The best order of 6 unequal ions in a linear harmonic trap

6 classical particles move on the x axis: 3 of kind A (charge q = 1, trap energy 2x²), 2 of kind B (charge q = 2, trap energy 0.5x²) and 1 of kind C (charge q = 2, trap energy 2x²). A pair at distance r adds qq′/r. Find the order in the ground state, and enclose its energy E₀.

Bounds, including the cost of other orders, are rounded outwards (lower ones down, upper ones up), and the closest rival's energy down and its slack up. Percentages come from the printed bounds.

Clusters first. Write each trap energy as kx²/2. The k total 18, so Lagrange's identity bounds the trap energy below by Σ_pairs kk′r²/36, and each pair can be minimized alone.
pair | number | energy | best r | minimum
AA | 3 | (4/9)r² + 1/r | 1.04 | 1.4422
AB | 6 | (1/9)r² + 2/r | 2.08 | 1.4422
AC | 3 | (4/9)r² + 2/r | 1.31 | 2.2894
BB | 1 | (1/36)r² + 4/r | 4.16 | 1.4422
BC | 2 | (1/9)r² + 4/r | 2.621 | 2.2894
So E₀ ≥ 25.86. The sum of a triple's three such pair energies has the minimum (certified as below) AAA 4.827 (×1), AAB 4.486 (×6), AAC 6.527 (×3), BAB 4.327 (×3), BAC 6.110 (×6), BCB 6.082 (×1). Each pair lies in 4 triples, and dividing the total by 4 gives E₀ ≥ 26.76. The 15 clusters of 4, divided by 6, give 27.65. The 6 clusters of 5, divided by 4, give 28.53.

In a fixed order each pair energy is convex in x′ − x, so it lies above its tangent at trial positions, a constant force qq′/r². The particles then decouple. With G the net force on one from the others, minimizing kx²/2 − Gx gives E ≥ E_trial − Σ (kx − G)²/(2k) for that whole order. Take BAAACB at −2.3, −0.9, −0.3, 0.2, 1, 2.6. For each later particle, a row gives the distance, the pair energy and the force on that particle.
B₁ | 1.4, 1.429, 1.02 | 2, 1, 0.5 | 2.5, 0.8, 0.32 | 3.3, 1.212, 0.367 | 4.9, 0.816, 0.167
A₂ | 0.6, 1.667, 2.778 | 1.1, 0.909, 0.826 | 1.9, 1.053, 0.554 | 3.5, 0.571, 0.163
A₃ | 0.5, 2, 4 | 1.3, 1.538, 1.183 | 2.9, 0.69, 0.238
A₄ | 0.8, 2.5, 3.125 | 2.4, 0.833, 0.347
C₅ | 1.6, 2.5, 1.563
particle | G | kx | slack
B₁ | −2.374 | −2.3 | 0.0027
A₂ | −3.301 | −3.6 | 0.011
A₃ | −2.143 | −1.2 | 0.11
A₄ | 1.674 | 0.8 | 0.095
C₅ | 3.666 | 4 | 0.014
B₆ | 2.478 | 2.6 | 0.0074
The rows' pair energies sum to 5.257 + 4.2 + 4.228 + 3.333 + 2.5, and the trap adds 9.905. The minimum for BAAACB is therefore in [29.18, 29.43].

trial for BAAACB | lower | upper | gap/E₀
equal spacing 1 from −2.5, matched to the equilibrium | 17 | 35 | 61%
equilibrium rounded to 0.1 | 29.18 | 29.43 | 0.85%
equilibrium rounded to 0.01 | 29.3948 | 29.3985 | 0.013%
equilibrium rounded to 0.001 | 29.397970 | 29.398024 | 0.00018%
Measured from the final upper bound, the cluster bounds leave 12%, 9.0%, 5.9% and 3.0%.

The closest rival, BAACAB, taken at −2.38, −0.95, −0.38, 0.3, 1.01, 2.44, has the unbalanced forces −0.001, −0.014, 0.004, 0.121, −0.099, 0.009, so it can't go below its energy less its slack, 30.343 − 0.004 = 30.339. Certifying all 30 orders (up to reflection) at their equilibria, in interval arithmetic, took 0.04 s. The table has the lowest 14 and the highest two.
rank | order | spacings | E, at least
1 | BAAACB | 1.43, 0.57, 0.54, 0.77, 1.58 | 29.398017
2 | BAACAB | 1.43, 0.57, 0.68, 0.70, 1.44 | 30.342
3 | BBAAAC | 1.39, 1.02, 0.55, 0.54, 0.82 | 31.45
4 | ACAABB | 0.70, 0.69, 0.55, 1.02, 1.39 | 33.00
5 | AAACBB | 0.58, 0.53, 0.71, 1.19, 1.37 | 33.14
6 | AACABB | 0.58, 0.66, 0.69, 1.03, 1.38 | 33.50
7 | BAAABC | 1.43, 0.56, 0.52, 0.73, 0.88 | 34.34
8 | ABAACB | 0.62, 0.75, 0.53, 0.76, 1.57 | 34.76
9 | BABAAC | 1.41, 0.64, 0.69, 0.53, 0.81 | 34.84
10 | BAABAC | 1.43, 0.55, 0.64, 0.64, 0.80 | 35.58
11 | ABACAB | 0.62, 0.75, 0.68, 0.69, 1.44 | 35.88
12 | ABCAAB | 0.61, 0.90, 0.66, 0.56, 1.43 | 36.11
13 | AAABCB | 0.56, 0.51, 0.67, 0.86, 1.54 | 36.25
14 | AABACB | 0.55, 0.61, 0.65, 0.75, 1.56 | 36.48
29 | AABCBA | 0.53, 0.58, 0.81, 0.88, 0.58 | 44.13
30 | AABBCA | 0.52, 0.56, 0.79, 0.77, 0.63 | 45.97
The first equilibrium's energy is at most 29.398018. So 29.398017 ≤ E₀ ≤ 29.398018, and the ground state is BAAACB. Any inequivalent order costs at least 0.94 more, about 3.2% of E₀.